Using the spin of an open shell in a 2-RDM bound: the out-of-plane π and unpaired electrons of the triplet [BH]N=[CH]

The triplet CH₂BN (SMILES [BH]N=[CH]). Bond lengths in Å: B–N 1.28; N–C 1.24. We keep 4 electrons in 6 localized ROHF/cc-pVDZ orbitals of the triplet, and freeze the other 16. Filled in the mean field: 1 = π(B–N–C). Half filled: 2 = sp(C), 3 = p(B) − p(C). Empty: 4 = π*(B–N), 5 = outer p(C), 6 = outer sp(C). Outer orbitals lie beyond the valence shells.

H = Σ h_pq E_pq + ½ Σ (pq|rs)(E_pq E_rs − δ_qr E_ps), where E_pq = a_p†a_q + b_p†b_q, and a and b annihilate up and down electrons. Our bounds are for this finite model, defined by these rounded integrals, with h_pq = h_qp, (pq|rs) = (qp|rs) = (rs|pq) and all others zero. Repulsion integrals under 12 were replaced by their mean field. All energies are in millihartree.
h11 = −1668, h22 = −1421, h33 = −1312, h44 = −1037, h55 = −622, h66 = −578, h13 = 113, h14 = 180, h15 = 112, h26 = 167, h34 = 127, h35 = −161, h45 = 20
(11|11) = 512, (11|22) = 332, (11|33) = 353, (11|44) = 434, (11|55) = 315, (11|66) = 281, (22|22) = 516, (22|33) = 408, (22|44) = 292, (22|55) = 404, (22|66) = 450, (33|33) = 418, (33|44) = 321, (33|55) = 397, (33|66) = 363, (44|44) = 436, (44|55) = 265, (44|66) = 243, (55|55) = 419, (55|66) = 378, (66|66) = 432
(13|13) = 64, (14|14) = 101, (15|15) = 21, (23|23) = 30, (25|25) = 17, (26|26) = 90, (34|34) = 75, (35|35) = 75, (36|36) = 13, (45|45) = 18, (56|56) = 27
(11|13) = 23, (11|14) = −120, (11|15) = −37, (11|26) = −42, (11|34) = −25, (11|35) = 45, (22|13) = −71, (22|14) = −20, (22|15) = −48, (22|26) = −113, (22|34) = −88, (22|35) = 98, (22|45) = −40, (33|13) = −60, (33|14) = −12, (33|15) = −43, (33|26) = −88, (33|34) = −72, (33|35) = 89, (33|45) = −36, (44|13) = 45, (44|14) = −56, (44|15) = −31, (44|26) = −35, (44|34) = 23, (44|35) = 37, (55|13) = −82, (55|14) = −21, (55|15) = −39, (55|26) = −88, (55|34) = −95, (55|35) = 82, (55|45) = −37, (66|13) = −72, (66|14) = −14, (66|15) = −38, (66|26) = −83, (66|34) = −85, (66|35) = 80, (66|45) = −35
(13|15) = 14, (13|26) = 33, (13|34) = 57, (13|35) = −33, (13|45) = 21, (14|15) = 14, (14|34) = 32, (14|45) = −17, (15|26) = 27, (15|34) = 20, (15|35) = −34, (23|24) = −12, (23|25) = 14, (23|56) = −24, (25|36) = −14, (26|34) = 35, (26|35) = −62, (26|45) = 28, (34|35) = −36, (34|45) = 16, (35|45) = −32

How cheaply can we narrow the window on the energy E of the lowest triplet, and how much comes from its spin alone? The variational 2-RDM (two-electron reduced density matrix) lower bound, or bootstrap, is a semidefinite program. Its unknowns are the one- and two-body moments (expectation values), and it minimizes ⟨H⟩ under conditions that the true state meets. The moments that it finds, the minimizer, need not be those of any state. They can be taken real, and averaged over spin rotations and the changes of orbitals' signs that leave H unchanged. For an open shell, averaging over rotations makes the program smaller but the bound weaker. We start with the sum rules ⟨N⟩ = 4, ⟨E_pq N⟩ = 4⟨E_pq⟩ and ⟨S²⟩ = 2, and with ⟨O†O⟩ ≥ 0 for every O that removes two electrons (the P condition), adds two (Q) or moves one (G). Our plan from the start is to take the state with Sz = S in place of the average over rotations. In the first step we compare that with some cheap conditions, and then we set a target for the gap. At each later step we try further conditions, going on to larger ones, up to a limit, if none gains much. We shortlist them by their results, and from that list keep the cheapest that meets the target, or else the cheapest that gains at least three quarters as much as the best.

For orbital 1, say, α1 = a1†a1, β1 = b1†b1, α1′ = 1 − α1, n1 = E11, m1 = 2 − n1, q1 = n1 − 1, S1 is its spin, and z1, s1 and d1 project on zero, single and double occupation. A configuration lists the number of electrons in each orbital. The upper bound comes from a trial state, here the lowest triplet eigenvector, at −3902.722. Its main configurations, with their weights rounded down, are 211000 95.5%, 111100 2.1%, 011200 1.1%, 210100 0.39%, 112000 0.17%, 110200 0.14%. Numbers are computed in floating point unless they are called proved. Proved bounds are rounded outwards. Unproved energies and gains can be off by 1 in their last digit, as we round them so that they add up. Working uses the printed numbers, an expectation value given without working uses the unrounded moments, and a 0 may be a small number rounded.

Step 1. P, Q and G give −3906.806, which leaves a gap of 4.084. We show a few of the moments, rounded, in units of 10⁻⁴. We mostly pick ones that differ a lot from the trial state's, or that a test below depends on.
moment | meaning | trial state | minimizer
d4 | π*(B–N) doubly occupied | 131 | 206
z1 | π(B–N–C) empty | 121 | 212
m1n4 | holes in π(B–N–C) times electrons in π*(B–N) | 721 | 936
S1·S2 | spin correlation of π(B–N–C) and sp(C) | 23 | 71
S2·S4 | spin correlation of sp(C) and π*(B–N) | 50 | 111
E41 | an electron from π(B–N–C) to π*(B–N) | 271 | 303
E41² | a pair from π(B–N–C) to π*(B–N) | −2115 | −2485
Against the trial state, the minimizer changes the terms of H that move no electrons by +6.10. Among the others, it saves most on moving a pair from π(B–N–C) to π*(B–N) (−3.74), then an electron from π(B–N–C) to π*(B–N) (−1.70).

In this step we search separately for inequalities that involve the total spin, and reserve up to two numbered tests for them, even if other kinds of test promise more. To find the other numbered tests, we scan thousands of simple inequalities at the minimizer, and pick a few that it breaks, favouring short ones with a large estimated gain.

(1) While sp(C) holds one electron, the other orbitals have spin ½ or 3/2, to make 1 in all. Then S2·S = ½(S² + S2² − (S − S2)²) is 1 or −½. So S2·S ≤ s2.
⟨S2·S⟩ = ⟨¾ s2 + S1·S2 + S2·S3 + S2·S4 + S2·S5 + S2·S6⟩ = ¾(9962) + 71 + 2441 + 111 + 1 + (−9) = 10086.5
⟨s2 − S2·S⟩ = 9962 − 10086.5 = −124.5, which is impossible. The trial state gives 2.

(2) W = S3·S4 − 3 S2·S4 vanishes unless π*(B–N) has an unpaired electron. If only orbital 3 has one too, W ≥ −¾, and if only 2 has, W ≥ −¾. If both have, W is −½ in the quartet and ½ ± ½√13 in the doublets. So, rounding down, W ≥ −(11/8) s4.
⟨(11/8) s4 + S3·S4 − 3 S2·S4⟩ = (11/8)(184) + (−67) − 3(111) = −147, which is impossible. The trial state gives 147.

(3) The spin of sp(C) can couple to π*(B–N) only while that holds one electron, and S2·S4 is −¾ in a singlet and ¼ in a triplet. So S2·S4 ≤ ¼ s4.
⟨¼ s4 − S2·S4⟩ = ¼(184) − 111 = −65, which is impossible. The trial state gives 17.3.

Erdahl's T1 condition is ⟨O†O + OO†⟩ ≥ 0 for any sum O of products of three annihilators. The three-body terms cancel. T2 is like T1, but for products of a creator followed by two annihilators. T2′ extends T2 by letting each of its two squares add its own single annihilators, on any of the same orbitals, to O. Braces limit O to some orbitals. Three sets in braces give the orbitals for each of O's three factors. We can ask that a few orbitals have a positive reduced density matrix, with only the electron numbers and spins that the other orbitals can complete. Its higher moments are new unknowns, shared with any other condition on those orbitals.
A condition's cost is its number of Lagrange multipliers: one for an equation or inequality, and r(r + 1)/2 for each spin block with r rows, which makes 2034 for P, Q and G. Its least eigenvalue is that of its matrix at the current minimizer, in the moments' units, with a row for each distinct product of operators. Its gain is the rise in the bound when we add it and solve again. A density matrix has a row for each allowed state. Higher moments are chosen to make the least eigenvalue as large as possible, even where kept conditions share them.
Instead of averaging over rotations, we can take the member |ψ⟩ of the multiplet with Sz = S. Its up and down moments are then separate unknowns, the sum rules say that N↑ − 3, N↓ − 1 and S₊ = Σ a_p†b_p annihilate it, and each block has one change in Sz instead of one spin.
To search for good orbitals for a type of condition, we estimate the gains of many choices, solve with up to three of the most promising, and list the best. Other candidates may just take the orbitals of a numbered test. In all we solve with 13 conditions, and list 8.
condition | cost | least eigenvalue | gain
(1) alone | 1 | – | 0.454
(1) for every choice of orbitals | 6 | – | 0.455
density matrix of {2,4} | 14 | −33 | 0.228
density matrix of {2,3,4} | 77 | −13 | 0.512
T2′ on {2,4} | 81 | −60 | 0.101
T1 on {1,2,3,4,5} | 875 | −90 | 1.766
T2′ on {1,2,3,4}†{3,4}{1,2,4} | 1588 | −134 | 1.545
P, Q and G for Sz = S | 5772 | – | 3.893
Taking Sz = S gains most in this table, but we put a low cap on the others' cost. Adding all of T1 instead would gain 2.151 at a cost of 2695. As planned, we take Sz = S from now on, and the gap falls to 0.191. We set a target of 0.04.

Step 2. The unit is now 10⁻⁵.
moment | meaning | trial state | minimizer
m1q2 | holes in π(B–N–C) times excess electrons in sp(C) | −113 | −161
m1q3 | holes in π(B–N–C) times excess electrons in orbital 3 | 23 | −14
q2n6 | excess electrons in sp(C) times electrons in outer sp(C) | −276 | −302
α1 − β1 | spin density of π(B–N–C) | 1303 | 1342
α3 − β3 | spin density of orbital 3 | 96281 | 96233

The negative eigenvalues of the whole T1 matrix, over spin orbitals, add up to −408 in those units, with most weight on products of the orbitals 134 (15%), 145 (11%), 124 (8%) and 146 (8%). Those of T2 add up to −1985, led by 3†14 (6%), 4†34 (3%), 1†13 (3%) and 4†14 (3%).

(4) X = α2 + β2 + β3 + α6 − 1 takes integer values, so X(X − 1) ≥ 0.
⟨½X(X − 1)⟩ = ⟨1 − α2 − β2 − β3 − α6 + α2β2 + α2β3 + β2β3 + α2α6 + β2α6 + β3α6⟩ = 100000 − 99686 − 12 − 1616 − 303 + 1 + 1541 + 0 + 0 + 2 + 61 = −12, which is impossible. The trial state gives 0.

(5) This tests a diagonal element of T2 on π(B–N–C), sp(C) and outer sp(C), with u = b1†a2a6, writing (u,v) for ⟨u†v + vu†⟩.
(u,u) = ⟨β1′α2α6 + β1α2′α6′⟩ = ⟨1 − β1′ − α2 − α6 + β1′α2 + β1′α6 + α2α6⟩ = 100000 − 3255 − 99686 − 303 + 3139 + 93 + 0 = −12, which is impossible. The trial state gives 0.

Spin-resolved P, Q and G count only the part of O|ψ⟩ whose spin equals its Sz = M ≥ 0. With O′ = [S₊, O] and O″ = [S₊, O′], its squared norm is ⟨O†O⟩ − ⟨O′†O′⟩/(2M + 2) + ⟨O″†O″⟩/(2(2M + 2)(2M + 3)).
We solve with 13 conditions, and list 11.
condition | cost | least eigenvalue | gain
(5) alone | 1 | – | 0.003
T2 on {1}†{2}{6} | 14 | −12 | 0.003
T2 on {1,2} | 116 | 3.6 | 0.000
(4) for every choice of orbitals | 120 | – | 0.011
T2 on {3,4,5}†{3}{1,4} | 384 | −24 | 0.010
density matrices of {1,2,6}, {1,3,4}, {1,3,5} and {1,4,5} | 464 | – | 0.070
T1 on {4,5}{1,3,4}{1,3,5} | 526 | −42 | 0.093
T1 on {1,3,4,5} | 620 | −53 | 0.097
spin-resolved Q | 906 | 0 | 0.000
spin-resolved P | 906 | −15 | 0.017
spin-resolved G | 3960 | −25 | 0.051
We keep T1 on {4,5}{1,3,4}{1,3,5}, and the gap falls to 0.098.

Step 3.
moment | meaning | trial state | minimizer
n6 | electrons in outer sp(C) | 276 | 291
s2 | sp(C) singly occupied | 99724 | 99708
α1 − β1 | spin density of π(B–N–C) | 1303 | 1323
α3 − β3 | spin density of orbital 3 | 96281 | 96242
E31E62 | electrons from π(B–N–C) to orbital 3 and from sp(C) to outer sp(C) | −2256 | −2395

The negative eigenvalues of T1 add up to −90, led by 124 (15%), 136 (10%), 125 (7%) and 245 (7%). Those of T2 add up to −591, led by 3†14 (3%), 3†12 (3%), 1†36 (3%) and 3†24 (3%).

We solve with 13 conditions, and list 9.
condition | cost | least eigenvalue | gain
T1 on {2,3,6} | 92 | −0.36 | 0.000
T2 on {1,2} | 116 | 2.8 | 0.000
density matrices of {2,3,6}, {2,4,6} and {2,5,6} | 348 | – | 0.000
T1 on {1,3,4,5} | 620 | −2.4 | 0.004
T2 on {2,6}†{1,3,4}{1,3,4} | 642 | −12 | 0.003
spin-resolved P | 906 | −1.9 | 0.002
spin-resolved Q | 906 | 0 | 0.000
T1 on {2,6}{1,2,4}{1,2,3,4} | 1350 | −11 | 0.001
spin-resolved G | 3960 | −5.1 | 0.024
The last addition has cut the gain of T1 on {1,3,4,5} from 0.097 to 0.004. We keep spin-resolved G, and the gap falls to 0.074.

Step 4.
moment | meaning | trial state | minimizer
s2 | sp(C) singly occupied | 99724 | 99709
α1 − β1 | spin density of π(B–N–C) | 1303 | 1326
α3 − β3 | spin density of orbital 3 | 96281 | 96241
S1·S2 | spin correlation of π(B–N–C) and sp(C) | 227 | 241
E31E62 | electrons from π(B–N–C) to orbital 3 and from sp(C) to outer sp(C) | −2256 | −2382
Against the trial state, the minimizer changes the terms of H that move no electrons by +0.218. Among the others, it saves most on moving two electrons from π(B–N–C) and sp(C) to orbital 3 and outer sp(C) (−0.083), then an electron from π(B–N–C) to π*(B–N) (−0.062), then two electrons from sp(C) and orbital 3 to outer p(C) and outer sp(C) (−0.034).

The negative eigenvalues of T1 add up to −60, led by 124 (15%), 136 (8%), 125 (8%) and 233 (7%). Those of T2 add up to −435, led by 3†14 (3%), 1†36 (3%), 3†12 (2%) and 5†25 (2%).

We solve with 17 conditions, and list 10.
condition | cost | least eigenvalue | gain
T2 on {1,2} | 116 | 4.0 | 0.000
density matrices of {1,2,3}, {1,2,4}, {1,2,6} and {2,5,6} | 464 | – | 0.000
T1 on {1,3}{1,4,5}{3,4,5} | 526 | −2.0 | 0.004
T1 on {1,3,4,5} | 620 | −2.7 | 0.004
spin-resolved P | 906 | −1.2 | 0.001
spin-resolved Q | 906 | 0 | 0.000
T2 on {2,6}†{3,5}{1,3,4,5} | 1300 | −12 | 0.010
T2′ on {2,5,6} | 1896 | −0.22 | 0.000
T2 on {2,6}†{1,3,4,5}{1,3,4,5} | 2136 | −15 | 0.035
T1 on {1,2,3,4,5} | 2660 | −3.1 | 0.005
We keep T2 on {2,6}†{1,3,4,5}{1,3,4,5}, and the gap falls to 0.039.

That meets the target. All three spin-resolved conditions, in place of our additions, would leave 0.128. Leaving out each addition in turn would lose 0.016, 0.009 and 0.035. For comparison, P, Q and G for Sz = S would leave 0.036 with all of T1 at a cost of 8610, or 0.000 with all of T2′ at a cost of 109632.

For the conditions that we kept, the Lagrange multipliers write H as a constant plus terms with nonnegative expectation values (a sum-of-squares certificate, too long to print). Rounding them and the trial state, checking in exact arithmetic and rounding the result outwards proves −3902.762 ≤ E ≤ −3902.721. Strictly, that window is slightly wider than the target.
Evaluating the certificate in the trial state shows where the remaining gap is, rounded so as to add up: 0.003 in P, 0.002 in G, 0.003 in T1 on {4,5}{1,3,4}{1,3,5}, 0.024 in spin-resolved G and 0.007 in T2 on {2,6}†{1,3,4,5}{1,3,4,5}. The other condition has under 0.001.